Raising a lower bound with dressed operators: one C≡N bond and one lone pair of the cyanate ion with its N–C–O angle at 155°

The cyanate ion (CNO⁻, SMILES N#C[O-]), with its N–C–O angle set to 155°. It lies in the xy plane. Bond lengths in Å: N–C 1.17. We keep 8 electrons in 7 localized RHF/6-31G* orbitals, and freeze the other 14. Filled in the mean field: 1 = σ(N–C), 2 = sp(N), 3 = π(N–C), 4 = πz(N–C). Empty: 5 = π*(N–C), 6 = πz*(N–C), 7 = σ*(N–C).

Let a_p and b_p remove an up and a down electron from orbital p, and E_pq = a_p†a_q + b_p†b_q. Then H = Σ h_pq E_pq + ½ Σ (pq|rs) (E_pq E_rs − δ_qr E_ps) is defined by these rounded integrals, with h_pq = h_qp and (pq|rs) = (qp|rs) = (rs|pq). Any others are set to zero. That can drop small repulsion integrals. With that and the rounding, this H is only a model of the active space. Energies are in millihartree.
h11 = −4940, h22 = −3958, h33 = −3755, h44 = −3790, h55 = −3096, h66 = −3037, h77 = −3195, h12 = −105, h13 = −67, h15 = 76, h17 = −443, h23 = 2, h25 = 8, h27 = −109, h35 = −453, h37 = −36, h46 = −442, h57 = 150
(11|11) = 847, (11|22) = 495, (11|33) = 597, (11|44) = 602, (11|55) = 556, (11|66) = 551, (11|77) = 761, (22|22) = 739, (22|33) = 492, (22|44) = 505, (22|55) = 448, (22|66) = 434, (22|77) = 523, (33|33) = 537, (33|44) = 494, (33|55) = 502, (33|66) = 462, (33|77) = 573, (44|44) = 545, (44|55) = 466, (44|66) = 493, (44|77) = 577, (55|55) = 532, (55|66) = 490, (55|77) = 561, (66|66) = 529, (66|77) = 556, (77|77) = 743
(12|12) = 17, (13|13) = 87, (14|14) = 87, (15|15) = 30, (16|16) = 29, (17|17) = 150, (23|23) = 45, (24|24) = 49, (25|25) = 46, (26|26) = 43, (27|27) = 33, (34|34) = 23, (35|35) = 135, (36|36) = 15, (37|37) = 34, (45|45) = 13, (46|46) = 127, (47|47) = 35, (56|56) = 20, (57|57) = 49, (67|67) = 46
(11|12) = −38, (11|13) = 15, (11|15) = −20, (11|17) = 47, (11|23) = −6, (11|27) = 56, (11|35) = 24, (11|37) = 14, (11|46) = 22, (11|57) = −15, (22|12) = 27, (22|13) = 12, (22|15) = −10, (22|17) = 107, (22|27) = −49, (22|35) = 153, (22|46) = 151, (22|57) = −30, (33|13) = 9, (33|17) = 44, (33|27) = 27, (33|35) = 46, (33|37) = 13, (33|46) = 40, (33|57) = −15, (44|13) = 10, (44|15) = −10, (44|17) = 51, (44|27) = 27, (44|35) = 49, (44|37) = 7, (44|46) = 57, (44|57) = −14, (55|12) = −12, (55|27) = 32, (55|35) = −10, (55|57) = −8, (66|12) = −14, (66|17) = −8, (66|27) = 34, (66|35) = −13, (66|46) = −17, (77|12) = −28, (77|13) = 10, (77|15) = −18, (77|17) = 52, (77|23) = −6, (77|27) = 41, (77|35) = 29, (77|37) = 7, (77|46) = 28, (77|57) = −15
(12|17) = 28, (12|35) = 31, (12|46) = 31, (12|57) = −6, (13|17) = 14, (13|23) = 25, (13|25) = 38, (13|27) = −6, (13|35) = 24, (13|37) = 6, (13|46) = 15, (13|57) = 53, (14|24) = 28, (14|26) = 37, (14|36) = 10, (14|47) = 8, (14|67) = 56, (15|17) = −6, (15|23) = 19, (15|25) = 9, (15|35) = −9, (15|37) = 29, (16|24) = 18, (16|26) = 6, (16|47) = 30, (16|67) = −9, (17|27) = −23, (17|35) = 106, (17|46) = 105, (17|57) = −17, (23|25) = 42, (23|27) = −7, (23|37) = 15, (23|57) = 12, (24|26) = 42, (24|47) = 17, (24|67) = 12, (25|27) = −7, (25|37) = 7, (25|57) = 23, (26|47) = 7, (26|67) = 23, (27|35) = −25, (27|46) = −25, (34|56) = 17, (35|46) = 104, (35|57) = −10, (36|45) = 13, (36|67) = 6, (46|57) = −15

E₀ is the lowest energy of this finite-basis H for 8 electrons with total spin 0. ⟨H⟩ is linear in the moments γ_pq = ⟨E_pq⟩ and Γ(pq|rs) = ⟨E_pq E_rs⟩ − δ_qr γ_ps, the spin-free one- and two-electron reduced density matrices (RDMs). As H is real, we can take the state to be real, with γ_pq = γ_qp and Γ(pq|rs) = Γ(rs|pq) = Γ(qp|sr). Minimizing ⟨H⟩ over all values of the moments that meet a chosen set of necessary conditions is a semidefinite program, and gives a lower bound (the variational 2-RDM method, or bootstrap).

Our operators are the excitations E_pq, the triplet excitations M_pq = √6 b_p†a_q, the singlet pairs S_pq = b_q a_p + b_p a_q, the triplet pairs T_pq = √6 a_q a_p, the hole pairs S† and T†, and c_p = √2 a_p and c†. The square roots only clear fractions. Averaging a state over all directions of its spin leaves γ and Γ unchanged, so we always do so, for trial states too. Then γ and Γ determine the averages of our operators' products. Normal ordering gives
⟨S_pq†S_rs⟩ = Γ(pr|qs) + Γ(ps|qr)
⟨T_pq†T_rs⟩ = Γ(pr|qs) − Γ(ps|qr)
For holes, add 2δ_pq w_rs + 2δ_rs w_pq − δ_ps w_rq − δ_rq w_ps to each Γ(pq|rs), where w = δ − γ.

The N-representability conditions that we impose are:
- Sum rules, two for the number of electrons and one for the total spin: Σ γ_pp = 8, Σ_r Γ(pq|rr) = 7γ_pq and Σ_r Γ(pr|rq) = −2γ_pq.
- Box bounds: 0 ≤ γ_pp ≤ 2, 0 ≤ Γ(pp|qq) ≤ 4, and any other γ is within ±1 and Γ within ±2.
- ⟨A†A⟩ ≥ 0 for each single operator A above.
- The square O†O has ⟨O†O⟩ ≥ 0 for every real combination O of the operators in a chosen basis, so that their moment matrix ⟨A†B⟩ is positive semidefinite. It has a block for each type of operator, and the constant 1 counts as type E. Complete blocks give the P (S, T), Q (S†, T†) and G (E, M) conditions.

This H is small enough to diagonalize, so we do that first. To make a trial state, we take the main kets of the exact lowest state, and optimize and round their amplitudes. This trial state, which we don't normalize, gives an upper bound. In its kets, pq creates the singlet pair a_p†b_q† + a_q†b_p†, and pp creates a_p†b_p†.
ψ = 500|11 22 33 44⟩ − 52|11 22 44 55⟩ − 48|11 22 33 66⟩ − 24|11 22 35 46⟩ − 20|22 33 44 77⟩ − 13|11 33 44 55⟩ − 11|11 33 44 66⟩ − 10|11 22 33 46⟩ + 10|11 22 34 56⟩ − 10|17 22 33 46⟩ − 10|17 22 35 44⟩ − 9|11 22 35 44⟩ + 9|11 22 55 66⟩ + 9|13 22 44 57⟩ + 9|14 22 33 67⟩ − 7|11 22 33 77⟩ − 7|11 22 37 44⟩ − 6|11 22 44 66⟩ − 6|11 22 44 77⟩ + 6|11 27 33 46⟩ + 6|11 27 35 44⟩ − 5|11 25 33 44⟩ − 5|11 33 44 77⟩ − 5|22 33 44 55⟩ − 5|22 33 44 66⟩ − 4|11 22 35 66⟩ − 4|12 33 44 77⟩ + 4|17 22 46 55⟩ − 3|13 22 44 55⟩ + 3|17 22 33 44⟩ + 3|17 22 35 66⟩ + 3|22 33 66 77⟩ + 3|22 44 55 77⟩ − 2|11 27 46 55⟩ + 2|22 35 46 77⟩ − |11 27 35 66⟩
Its energy is U ≈ −18181.067, and its correlation energy, counted from its first ket, is 87. The orbitals hold 1.99, 2.00, 1.96, 1.96, 0.04, 0.04 and 0.01 electrons. By the gap we mean U minus the lower bound, and by a gain or loss a rise or fall of the lower bound. We also solve with complete blocks beforehand, and use that bound and E₀ to judge our progress and decide when to stop.

We start with these operators in the basis:
Complete blocks: E, M, S, T
The bound is then −18196.53.

The solver's cost grows with the size of the moment matrix, so here we add dressed operators: fixed combinations of up to 5 terms, each of which takes only one row. To find candidates, we take the matrix that each block would have if it were complete, as 1 − θ times its value at the minimizer plus θ times its value in ψ. We search it for small submatrices with a negative eigenvalue, and round the lowest eigenvectors of the most promising. There are three ways to use each: imposing only its own square, adding it to the basis as one operator, so that it can mix with the others in its block, and adding each of its terms separately. Each way includes the one before. At each step we try each candidate as one operator, and keep the one that gains most. Afterwards we compare the three ways for the winner and a random sample of the others. Choices are made before rounding, and ties or very near ties are broken arbitrarily. Gains, losses and computed bounds follow from the rounded gaps, so a very small gain or loss shows as zero. Moments, matrix entries, weights and other diagnostics are each rounded from unrounded values, so they can disagree in the last digits, or show as zero when small. Numbers are computed in floating point unless they are called proved. Proved bounds are rounded outwards, and the windows between them come from the printed numbers, as do percentages. By the minimizer we mean the optimal moments, taken near their analytic centre if they aren't unique.

The dual solution is a certificate: it writes ⟨H⟩ as the bound plus nonnegative terms, such as weighted squares. A term's slack is its value in ψ, so the slacks add up to the gap and show where the bound, or ψ, falls short. In a tight certificate, an operator's square can therefore have a large weight only if the operator nearly annihilates ψ. A certificate's split into squares isn't unique, so squares that we quote in different places can come from different splits. If a square averages to −v at the minimizer, forcing it up to zero should raise the bound by about kv²/2, where k is its stiffness. A new operator often gains more than that, since it allows other squares too. One extra solve gives the stiffness of every square: 1/k = gᵀ(∇²Φ)⁻¹g, where g is the gradient of that average with respect to the independent moments, and Φ = −μ Σ log det is the interior-point solver's barrier, summed over the blocks and scalar inequalities, at the central path's point with μ = gap/200.

Step 1. The gap is 15.46. We try 10 candidates, and show 4.
Terms with most slack, taking at most one from each block: the square of S77 + 0.76 S66 + 0.7 S55 + 0.13 S33 + … with weight 37 has 2.0; the square of E17 + 0.86 E35 + 0.83 E46 + 2.8 + … with weight 192 has 1.7.
The off-diagonal moments that lower the minimizer's energy most, relative to ψ, are γ17 = 0.020 (0.015 in ψ; coefficient −886 in ⟨H⟩, counting every term with this moment), Γ(17|17) = −0.109 (−0.080 in ψ; coefficient 150 in ⟨H⟩), Γ(46|46) = −0.216 (−0.188 in ψ; coefficient 127 in ⟨H⟩) and Γ(26|26) = −0.13 (−0.04 in ψ; coefficient 43 in ⟨H⟩).
The minimizer has γ66 = 0.054 (0.040 in ψ) and γ55 = 0.054 (0.043 in ψ). For A = T17†, B = T35† and C = T46†,
⟨A†A⟩ = 6 − 3γ11 − 3γ77 + Γ(11|77) − Γ(17|71) = 0
⟨A†B⟩ = Γ(13|75) − Γ(15|73) = −0.006, ⟨B†B⟩ = 6 − 3γ33 − 3γ55 + Γ(33|55) − Γ(35|53) = 0.006
⟨A†C⟩ = Γ(14|76) − Γ(16|74) = −0.008, ⟨B†C⟩ = Γ(34|56) − Γ(36|54) = −0.006, ⟨C†C⟩ = 6 − 3γ44 − 3γ66 + Γ(44|66) − Γ(46|64) = 0.008
So O = A + 0.7B + 0.7C has ⟨O†O⟩ = −0.019, against 0.0030 in ψ.
θ | O | ⟨O†O⟩ | in ψ | k | kv²/2 | gain from its square | as one operator | as separate terms
0 | S22† + 0.9 S33† + 0.9 S44† + 0.2 S55† + 0.2 S66† | −0.28 | 0.056 | 44 | 1.7 | 2.62 | 2.62 | 4.10
0 | S22† + S44† + 0.2 S66† | −0.094 | 0.032 | 170 | 0.75 | 1.02 | 1.02 | 1.28
0 | T17† + 0.7 T35† + 0.7 T46† | −0.019 | 0.0030 | 1800 | 0.32 | 0.68 | 0.68 | 0.83
0 | T34† + 0.06 T56† | −0.0084 | 0.0035 | 1600 | 0.06 | 0.10 | 0.10 | 0.11
We keep S22† + 0.9 S33† + 0.9 S44† + 0.2 S55† + 0.2 S66†. To see why S44† and S66† go together, note that S44†|11 22 33 66⟩ = S66†|11 22 33 44⟩. These kets have amplitudes −48 and 500 in ψ, so they cancel in S44† + 0.096 S66†. Its square averages to 0.0020 in ψ, against 0.038 for S44† alone.

Step 2. The gap is 12.84. We try 8 candidates, and show 4.
Slack in each block or other part of the certificate, leaving out any that rounds to zero: single operators 0.5, E 6.9, M 2.9, S 1.1, S† 1.0, T 0.4.
The minimizer has γ55 = 0.050 (0.043 in ψ). For A = T25†, B = T15† and C = T27†,
⟨A†A⟩ = 6 − 3γ22 − 3γ55 + Γ(22|55) − Γ(25|52) = 0
⟨A†B⟩ = −3γ12 + Γ(12|55) − Γ(15|52) = −0.013, ⟨B†B⟩ = 6 − 3γ11 − 3γ55 + Γ(11|55) − Γ(15|51) = 0.025
⟨A†C⟩ = −3γ57 + Γ(22|57) − Γ(25|72) = 0.005, ⟨B†C⟩ = Γ(12|57) − Γ(17|52) = 0.000, ⟨C†C⟩ = 6 − 3γ22 − 3γ77 + Γ(22|77) − Γ(27|72) = 0.01
So O = A + 0.4B − 0.3C has ⟨O†O⟩ = −0.0085, against 0.0046 in ψ.
θ | O | ⟨O†O⟩ | in ψ | k | kv²/2 | gain from its square | as one operator | as separate terms
0 | S11† + 0.9 S22† + 0.8 S33† + 0.2 S55† + 0.1 S77† | −0.10 | 0.040 | 120 | 0.60 | 0.86 | 1.98 | 3.55
0.7 | S11† + 0.8 S22† + 0.8 S33† + 0.1 S55† + 0.07 S77† | −0.080 | 0.0072 | 170 | 0.54 | 0.81 | 2.32 | 3.55
0.7 | T17† + 0.8 T46† + 0.7 T35† | −0.014 | 0.0031 | 2700 | 0.26 | 0.64 | 0.64 | 0.70
0 | T25† + 0.4 T15† − 0.3 T27† | −0.0085 | 0.0046 | 2400 | 0.09 | 0.29 | 0.29 | 0.29
We keep S11† + 0.8 S22† + 0.8 S33† + 0.1 S55† + 0.07 S77†. Note that S11†|22 33 44 77⟩ = S77†|11 22 33 44⟩. These kets have amplitudes −20 and 500 in ψ, so they cancel in S11† + 0.04 S77†. Its square averages to 0.00086 in ψ, against 0.0074 for S11† alone.

Step 3. The gap is 10.52. We try 9 candidates, and show 6.
Terms with most slack: the square of E17 + 0.82 E35 + 0.8 E46 + 1.62 + … with weight 226 has 1.5; the square of M25 − 0.68 M23 + 0.42 M15 − 0.37 M32 + … with weight 42 has 0.8; the square of S77 + 0.61 S66 + 0.44 S55 − 0.14 S46 + … with weight 47 has 0.6.
Off the diagonal, the energy is lowered most by Γ(35|46) = −0.256 (−0.228 in ψ; coefficient 208 in ⟨H⟩), γ35 = −0.021 (−0.026 in ψ; coefficient −906 in ⟨H⟩) and Γ(17|17) = −0.101 (−0.080 in ψ; coefficient 150 in ⟨H⟩).
The minimizer has Γ(24|24) = −0.002 (0.004 in ψ; coefficient 49 in ⟨H⟩) and Γ(26|26) = −0.10 (−0.04 in ψ; coefficient 43 in ⟨H⟩). For A = S22†, B = S44†, C = S33† and D = S66†,
⟨A†A⟩ = 4 − 4γ22 + 2Γ(22|22) = 0.015
⟨A†B⟩ = 2Γ(24|24) = −0.004, ⟨B†B⟩ = 4 − 4γ44 + 2Γ(44|44) = 0.048
⟨A†C⟩ = 2Γ(23|23) = 0.024, ⟨B†C⟩ = 2Γ(34|34) = 0.014, ⟨C†C⟩ = 4 − 4γ33 + 2Γ(33|33) = 0.07
⟨A†D⟩ = 2Γ(26|26) = −0.20, ⟨B†D⟩ = 2Γ(46|46) = −0.39, ⟨C†D⟩ = 2Γ(36|36) = 0.00, ⟨D†D⟩ = 4 − 4γ66 + 2Γ(66|66) = 3.86
So O = A + 0.9B − 0.4C + 0.1D has ⟨O†O⟩ = −0.043, against 0.0036 in ψ.
θ | O | ⟨O†O⟩ | in ψ | k | kv²/2 | gain from its square | as one operator | as separate terms
0 | S22† + 0.8 S44† + 0.1 S66† + 0.05 S55† + 0.05 S77† | −0.046 | 0.0067 | 330 | 0.35 | 0.35 | 0.78 | 1.23
0.7 | S22† + 0.8 S44† + 0.1 S66† + 0.03 S55† + 0.03 S77† | −0.043 | 0.0014 | 340 | 0.31 | 0.31 | 0.66 | 1.23
0 | S22† + 0.9 S44† − 0.4 S33† + 0.1 S66† | −0.043 | 0.0036 | 150 | 0.14 | 0.13 | 0.65 | 1.03
0 | S22† + 0.7 S44† + 0.3 S46† + 0.1 S66† + 0.05 S55† | −0.047 | 0.0067 | 410 | 0.45 | 0.42 | 0.79 | 1.22
0 | T17† + 0.9 T46† + 0.5 T35† | −0.019 | 0.0031 | 4000 | 0.72 | 1.04 | 1.04 | 1.27
0.7 | T17† + 0.9 T46† + 0.6 T35† | −0.020 | 0.0032 | 3700 | 0.74 | 1.06 | 1.06 | 1.27
We keep T17† + 0.9 T46† + 0.6 T35†. Since T35† puts an electron into the nearly full π(N–C), it nearly annihilates ψ, and its square averages to only 0.0069 there.

Step 4. The gap is 9.46. We try 9 candidates, and show 6.
Slack by part: E 5.8, M 2.6, S 0.6, S† 0.3, T† 0.2.
The minimizer has γ66 = 0.048 (0.040 in ψ). For A = T26† and B = T16†,
⟨A†A⟩ = 6 − 3γ22 − 3γ66 + Γ(22|66) − Γ(26|62) = 0.0005
⟨A†B⟩ = −3γ12 + Γ(12|66) − Γ(16|62) = −0.0123, ⟨B†B⟩ = 6 − 3γ11 − 3γ66 + Γ(11|66) − Γ(16|61) = 0.031
So O = A + 0.4B has ⟨O†O⟩ = −0.0044, against 0.0058 in ψ.
θ | O | ⟨O†O⟩ | in ψ | k | kv²/2 | gain from its square | as one operator | as separate terms
0.7 | S22† + 0.8 S44† + 0.1 S66† + 0.03 S55† + 0.03 S77† | −0.036 | 0.0014 | 290 | 0.19 | 0.23 | 0.77 | 1.08
0 | S22† + S44† + 0.6 S11† + 0.2 S66† + 0.1 S77† | −0.056 | 0.039 | 110 | 0.17 | 0.20 | 0.84 | 1.08
0 | S22† + 0.9 S44† + 0.1 S66† | −0.023 | 0.0058 | 220 | 0.06 | 0.07 | 0.55 | 0.65
0 | S22† + 0.8 S44† + 0.4 S46† + 0.1 S66† | −0.038 | 0.0080 | 250 | 0.18 | 0.22 | 0.74 | 0.80
0 | T26† + 0.3 T16† + 0.3 T24† | −0.0055 | 0.0054 | 2400 | 0.04 | 0.05 | 0.05 | 0.06
0 | T26† + 0.4 T16† | −0.0044 | 0.0058 | 2300 | 0.02 | 0.03 | 0.03 | 0.03
We keep S22† + S44† + 0.6 S11† + 0.2 S66† + 0.1 S77†. Since S11† puts an electron into the nearly full σ(N–C), it nearly annihilates ψ, and its square averages to only 0.0074 there.

Step 5. The gap is 8.62. We try 10 candidates, and show 4.
The minimizer has Γ(25|27) = 0.028 (0.000 in ψ; coefficient −14 in ⟨H⟩) and Γ(25|25) = −0.09 (−0.05 in ψ; coefficient 46 in ⟨H⟩). For A = S13†, B = S22†, C = S57† and D = S55†,
⟨A†A⟩ = 2 − γ11 − γ33 + Γ(11|33) + Γ(13|31) = 0.004
⟨A†B⟩ = 2Γ(12|32) = 0.0026, ⟨B†B⟩ = 4 − 4γ22 + 2Γ(22|22) = 0.013
⟨A†C⟩ = Γ(15|37) + Γ(17|35) = −0.122, ⟨B†C⟩ = 2Γ(25|27) = 0.056, ⟨C†C⟩ = 2 − γ55 − γ77 + Γ(55|77) + Γ(57|75) = 1.94
⟨A†D⟩ = 2Γ(15|35) = 0.05, ⟨B†D⟩ = 2Γ(25|25) = −0.19, ⟨C†D⟩ = −2γ57 + 2Γ(55|57) = 0.00, ⟨D†D⟩ = 4 − 4γ55 + 2Γ(55|55) = 3.85
So O = A − 0.7B + 0.1C − 0.05D has ⟨O†O⟩ = −0.015, against 0.0076 in ψ.
θ | O | ⟨O†O⟩ | in ψ | k | kv²/2 | gain from its square | as one operator | as separate terms
0 | S13† − 0.7 S22† + 0.1 S57† − 0.05 S55† | −0.015 | 0.0076 | 1100 | 0.12 | 0.14 | 0.34 | 0.45
0.7 | S13† − 0.8 S22† + 0.07 S57† − 0.03 S55† − 0.02 S66† | −0.018 | 0.0009 | 1100 | 0.18 | 0.22 | 0.28 | 0.45
0 | T17† + 0.9 T35† | −0.0071 | 0.0066 | 2400 | 0.06 | 0.06 | 0.20 | 0.29
0.7 | T24† − 0.8 T14† + 0.03 T67† | −0.0094 | 0.00080 | 650 | 0.03 | 0.03 | 0.03 | 0.03
We keep S13† − 0.7 S22† + 0.1 S57† − 0.05 S55†. Note that S13†|13 22 44 57⟩ = −2 S57†|11 22 33 44⟩ and S13†|17 22 35 44⟩ = S57†|11 22 33 44⟩. In ψ, |13 22 44 57⟩, |17 22 35 44⟩ and |11 22 33 44⟩ have amplitudes 9, −10 and 500, so they cancel in S13† + 0.056 S57†. Its square averages to 0.00028 in ψ, against 0.0065 for S13† alone.

Step 6. The gap is 8.28. We try 9 candidates, and show 4.
The minimizer has Γ(22|44) = 3.890 (3.915 in ψ) and Γ(24|42) = −1.944 (−1.958 in ψ; coefficient 49 in ⟨H⟩). For A = T24†, B = T14† and C = T67†,
⟨A†A⟩ = 6 − 3γ22 − 3γ44 + Γ(22|44) − Γ(24|42) = 0.001
⟨A†B⟩ = −3γ12 + Γ(12|44) − Γ(14|42) = 0.0045, ⟨B†B⟩ = 6 − 3γ11 − 3γ44 + Γ(11|44) − Γ(14|41) = 0.005
⟨A†C⟩ = Γ(26|47) − Γ(27|46) = −0.10, ⟨B†C⟩ = Γ(16|47) − Γ(17|46) = 0.11, ⟨C†C⟩ = 6 − 3γ66 − 3γ77 + Γ(66|77) − Γ(67|76) = 5.82
So O = A − 0.8B + 0.03C has ⟨O†O⟩ = −0.0090, against 0.00080 in ψ.
θ | O | ⟨O†O⟩ | in ψ | k | kv²/2 | gain from its square | as one operator | as separate terms
0 | S12† + 0.7 S44† + 0.3 S46† + 0.2 S35† + 0.06 S66† | −0.014 | 0.0033 | 620 | 0.06 | 0.07 | 0.25 | 0.52
0 | T24† − 0.8 T14† + 0.03 T67† | −0.0090 | 0.00080 | 700 | 0.03 | 0.03 | 0.03 | 0.03
0 | T17† + T35† + 0.02 T57† | −0.011 | 0.0066 | 2000 | 0.12 | 0.13 | 0.26 | 0.46
0.7 | T24† − 0.7 T14† + 0.03 T67† | −0.0079 | 0.00069 | 850 | 0.03 | 0.03 | 0.03 | 0.03
We keep T17† + T35† + 0.02 T57†.

Step 7. The gap is 8.02. We try 11 candidates, and show 4.
The minimizer has Γ(13|23) = −0.004 (0.000 in ψ; coefficient 50 in ⟨H⟩) and Γ(33|33) = 1.928 (1.938 in ψ). For A = S12†, B = S33† and C = S55†,
⟨A†A⟩ = 2 − γ11 − γ22 + Γ(11|22) + Γ(12|21) = 0.0031
⟨A†B⟩ = 2Γ(13|23) = −0.0085, ⟨B†B⟩ = 4 − 4γ33 + 2Γ(33|33) = 0.057
⟨A†C⟩ = 2Γ(15|25) = −0.025, ⟨B†C⟩ = 2Γ(35|35) = −0.419, ⟨C†C⟩ = 4 − 4γ55 + 2Γ(55|55) = 3.85
So O = A + 0.7B + 0.1C has ⟨O†O⟩ = −0.0060, against 0.0034 in ψ.
θ | O | ⟨O†O⟩ | in ψ | k | kv²/2 | gain from its square | as one operator | as separate terms
0 | S12† + 0.7 S33† + 0.3 S35† + 0.2 S44† + 0.1 S55† | −0.013 | 0.010 | 530 | 0.04 | 0.06 | 0.26 | 0.40
0 | S12† + 0.7 S33† + 0.1 S55† | −0.0060 | 0.0034 | 630 | 0.01 | 0.02 | 0.17 | 0.29
0.7 | S12† + 0.6 S33† + 0.5 S44† + 0.06 S55† + 0.05 S66† | −0.014 | 0.0009 | 520 | 0.05 | 0.08 | 0.11 | 0.32
0.7 | T23† − 0.5 T13† + 0.2 T25† + 0.06 T15† + 0.025 T57† | −0.0022 | 0.00080 | 1200 | <0.01 | 0.01 | 0.01 | 0.13
We keep S12† + 0.7 S33† + 0.3 S35† + 0.2 S44† + 0.1 S55†. Note that S33†|11 22 44 55⟩ = S55†|11 22 33 44⟩. These kets have amplitudes −52 and 500 in ψ, so they cancel in S33† + 0.1 S55†. Its square averages to 0.0021 in ψ, against 0.045 for S33† alone.

Step 8. The gap is 7.76. We try 6 candidates, and show 5.
Terms with most slack: the square of E17 + 0.82 E35 + 0.8 E46 + 0.93 + … with weight 236 has 1.4; the square of M25 − 0.85 M23 − 0.78 M17 + 0.6 M21 + … with weight 31 has 0.5.
Off the diagonal, the energy is lowered most by Γ(35|46) = −0.248 (−0.228 in ψ; coefficient 208 in ⟨H⟩), γ17 = 0.0180 (0.0150 in ψ; coefficient −886 in ⟨H⟩), γ35 = −0.0232 (−0.0257 in ψ; coefficient −906 in ⟨H⟩) and Γ(17|17) = −0.095 (−0.080 in ψ; coefficient 150 in ⟨H⟩).
The minimizer has γ66 = 0.048 (0.040 in ψ) and γ77 = 0.0165 (0.0146 in ψ). For A = T17†, B = T46† and C = T13†,
⟨A†A⟩ = 6 − 3γ11 − 3γ77 + Γ(11|77) − Γ(17|71) = 0.0012
⟨A†B⟩ = Γ(14|76) − Γ(16|74) = −0.0042, ⟨B†B⟩ = 6 − 3γ44 − 3γ66 + Γ(44|66) − Γ(46|64) = 0.0061
⟨A†C⟩ = −3γ37 + Γ(11|37) − Γ(13|71) = −0.0015, ⟨B†C⟩ = Γ(14|36) − Γ(16|34) = −0.001, ⟨C†C⟩ = 6 − 3γ11 − 3γ33 + Γ(11|33) − Γ(13|31) = 0.008
So O = A + 0.6B + 0.2C has ⟨O†O⟩ = −0.0022, against 0.0041 in ψ.
θ | O | ⟨O†O⟩ | in ψ | k | kv²/2 | gain from its square | as one operator | as separate terms
0 | S14† + 0.06 S67† | −0.0035 | 0.00012 | 5300 | 0.03 | 0.03 | 0.03 | 0.03
0 | S22† + 0.4 S46† + 0.3 S44† + 0.06 S66† + 0.04 S55† | −0.0085 | 0.0072 | 1300 | 0.05 | 0.05 | 0.15 | 0.57
0 | S22† + 0.3 S46† + 0.05 S55† + 0.04 S66† | −0.0059 | 0.0080 | 4000 | 0.07 | 0.08 | 0.23 | 0.55
0 | T17† − 0.9 T25† + 0.5 T46† − 0.4 T15† − 0.4 T23† | −0.0074 | 0.0072 | 1100 | 0.03 | 0.05 | 0.12 | 0.22
0 | T17† + 0.6 T46† + 0.2 T13† | −0.0022 | 0.0041 | 6900 | 0.02 | 0.02 | 0.16 | 0.21
We keep S22† + 0.3 S46† + 0.05 S55† + 0.04 S66†. Note that S22†|11 33 44 66⟩ = S66†|11 22 33 44⟩. These kets have amplitudes −11 and 500 in ψ, so they cancel in S22† + 0.022 S66†. Its square averages to 0.0030 in ψ, against 0.0048 for S22† alone.

Step 9. The gap is 7.53. We try 7 candidates, and show 5.
The minimizer has Γ(24|24) = 0.011 (0.004 in ψ; coefficient 49 in ⟨H⟩) and Γ(23|23) = 0.012 (0.006 in ψ; coefficient 45 in ⟨H⟩). For A = S22†, B = S44†, C = S33† and D = S13†,
⟨A†A⟩ = 4 − 4γ22 + 2Γ(22|22) = 0.0129
⟨A†B⟩ = 2Γ(24|24) = 0.0217, ⟨B†B⟩ = 4 − 4γ44 + 2Γ(44|44) = 0.047
⟨A†C⟩ = 2Γ(23|23) = 0.024, ⟨B†C⟩ = 2Γ(34|34) = −0.008, ⟨C†C⟩ = 4 − 4γ33 + 2Γ(33|33) = 0.060
⟨A†D⟩ = 2Γ(12|32) = −0.004, ⟨B†D⟩ = 2Γ(14|34) = 0.003, ⟨C†D⟩ = −2γ13 + 2Γ(13|33) = −0.004, ⟨D†D⟩ = 2 − γ11 − γ33 + Γ(11|33) + Γ(13|31) = 0.005
So O = A − 0.5B − 0.4C + 0.3D has ⟨O†O⟩ = −0.012, against 0.0064 in ψ.
θ | O | ⟨O†O⟩ | in ψ | k | kv²/2 | gain from its square | as one operator | as separate terms
0 | S22† − 0.5 S44† − 0.4 S33† + 0.3 S13† | −0.012 | 0.0064 | 1300 | 0.09 | 0.11 | 0.19 | 0.47
0 | S22† − 0.5 S44† − 0.4 S33† | −0.0094 | 0.0056 | 1600 | 0.07 | 0.10 | 0.17 | 0.32
0.7 | S22† − 0.6 S44† − 0.3 S33† − 0.1 S46† − 0.03 S66† | −0.0089 | 0.0010 | 1400 | 0.06 | 0.08 | 0.22 | 0.34
0.7 | S22† − 0.3 S33† − 0.3 S44† | −0.0060 | 0.0010 | 4300 | 0.08 | 0.13 | 0.24 | 0.32
0 | T17† + 0.5 T46† | −0.0024 | 0.0039 | 11000 | 0.03 | 0.03 | 0.15 | 0.22
We keep S22† − 0.3 S33† − 0.3 S44†.

Step 10. The gap is 7.29. We try 7 candidates, and show 5.
The minimizer has Γ(15|44) = 0.04 (0.00 in ψ; coefficient −20 in ⟨H⟩). For A = S14†, B = S34†, C = S45† and D = S67†,
⟨A†A⟩ = 2 − γ11 − γ44 + Γ(11|44) + Γ(14|41) = 0.0048
⟨A†B⟩ = −γ13 + Γ(13|44) + Γ(14|43) = 0.001, ⟨B†B⟩ = 2 − γ33 − γ44 + Γ(33|44) + Γ(34|43) = 0.02
⟨A†C⟩ = −γ15 + Γ(14|45) + Γ(15|44) = 0.003, ⟨B†C⟩ = −γ35 + Γ(34|45) + Γ(35|44) = 0.00, ⟨C†C⟩ = 2 − γ44 − γ55 + Γ(44|55) + Γ(45|54) = 0.03
⟨A†D⟩ = Γ(16|47) + Γ(17|46) = −0.123, ⟨B†D⟩ = Γ(36|47) + Γ(37|46) = 0.03, ⟨C†D⟩ = Γ(46|57) + Γ(47|56) = 0.00, ⟨D†D⟩ = 2 − γ66 − γ77 + Γ(66|77) + Γ(67|76) = 1.95
So O = A − 0.1B − 0.1C + 0.06D has ⟨O†O⟩ = −0.0036, against 0.00044 in ψ.
θ | O | ⟨O†O⟩ | in ψ | k | kv²/2 | gain from its square | as one operator | as separate terms
0 | S14† + 0.06 S67† | −0.0029 | 0.00012 | 6000 | 0.03 | 0.02 | 0.02 | 0.02
0 | S14† − 0.1 S34† − 0.1 S45† + 0.06 S67† | −0.0036 | 0.00044 | 5200 | 0.03 | 0.03 | 0.03 | 0.03
0.7 | S14† − 0.1 S34† + 0.06 S67† | −0.0032 | 0.00028 | 5300 | 0.03 | 0.02 | 0.02 | 0.02
0 | T17† + 0.5 T46† + 0.3 T13† + 0.2 T35† | −0.0031 | 0.0031 | 12000 | 0.06 | 0.07 | 0.15 | 0.21
0 | T17† + 0.6 T46† + 0.3 T13† | −0.0026 | 0.0043 | 6800 | 0.02 | 0.03 | 0.17 | 0.21
We keep T17† + 0.6 T46† + 0.3 T13†.

With 10 dressed operators, the bound is −18188.19 and the gap is 7.12. We stop here, because little is left to gain in this way. The operators' squares alone would leave a gap of 10.14, and their separate terms (17 operators) would leave 6.78.
For comparison, a greedy search with up to 10 plain operators, which also adds many operators at once and prunes them, picks these, with the gap after each: S11†, S22†, S33†, S44†, S55†, S66† and S77† → 9.29; T17†, T35† and T46† → 8.13.

Completing every block, which gives all of P, Q and G, would leave a gap of 6.10. Adding the T1 and T2 conditions as well, ⟨O†O + OO†⟩ ≥ 0 for every cubic O, would leave 1.707.

The sum-of-squares certificate for the conditions that we chose, rounded to rational numbers and verified in exact arithmetic, proves E₀ ≥ −18188.19. These are some of its main squares:
weight | operator | slack
576 | E17 + 0.25 E46 + 0.25 E35 + 0.42 + … | 0.7
197 | E67 + 0.55 E41 + 0.19 E26 + 0.16 E47 + … | 0.4
189 | E35 + 0.4 E46 − 0.38 E66 + 1.37 + … | 0.8
144 | E46 − 0.31 E55 − 0.26 E11 + 1.09 + … | 0.4
112 | M17 + 0.41 M46 + 0.38 M35 + 0.31 M77 + … | 0.3
89 | M55 + 0.97 M33 + 0.97 M66 + 0.97 M77 + … | 0.1

With the trial state, we have proved −18188.19 ≤ E₀ ≤ −18181.06, a window of 7.13, or 8.2% of ψ's correlation energy. Our earlier diagonalization gave E₀ ≈ −18182.40, so the lower bound is off by 5.79 and the upper by 1.34.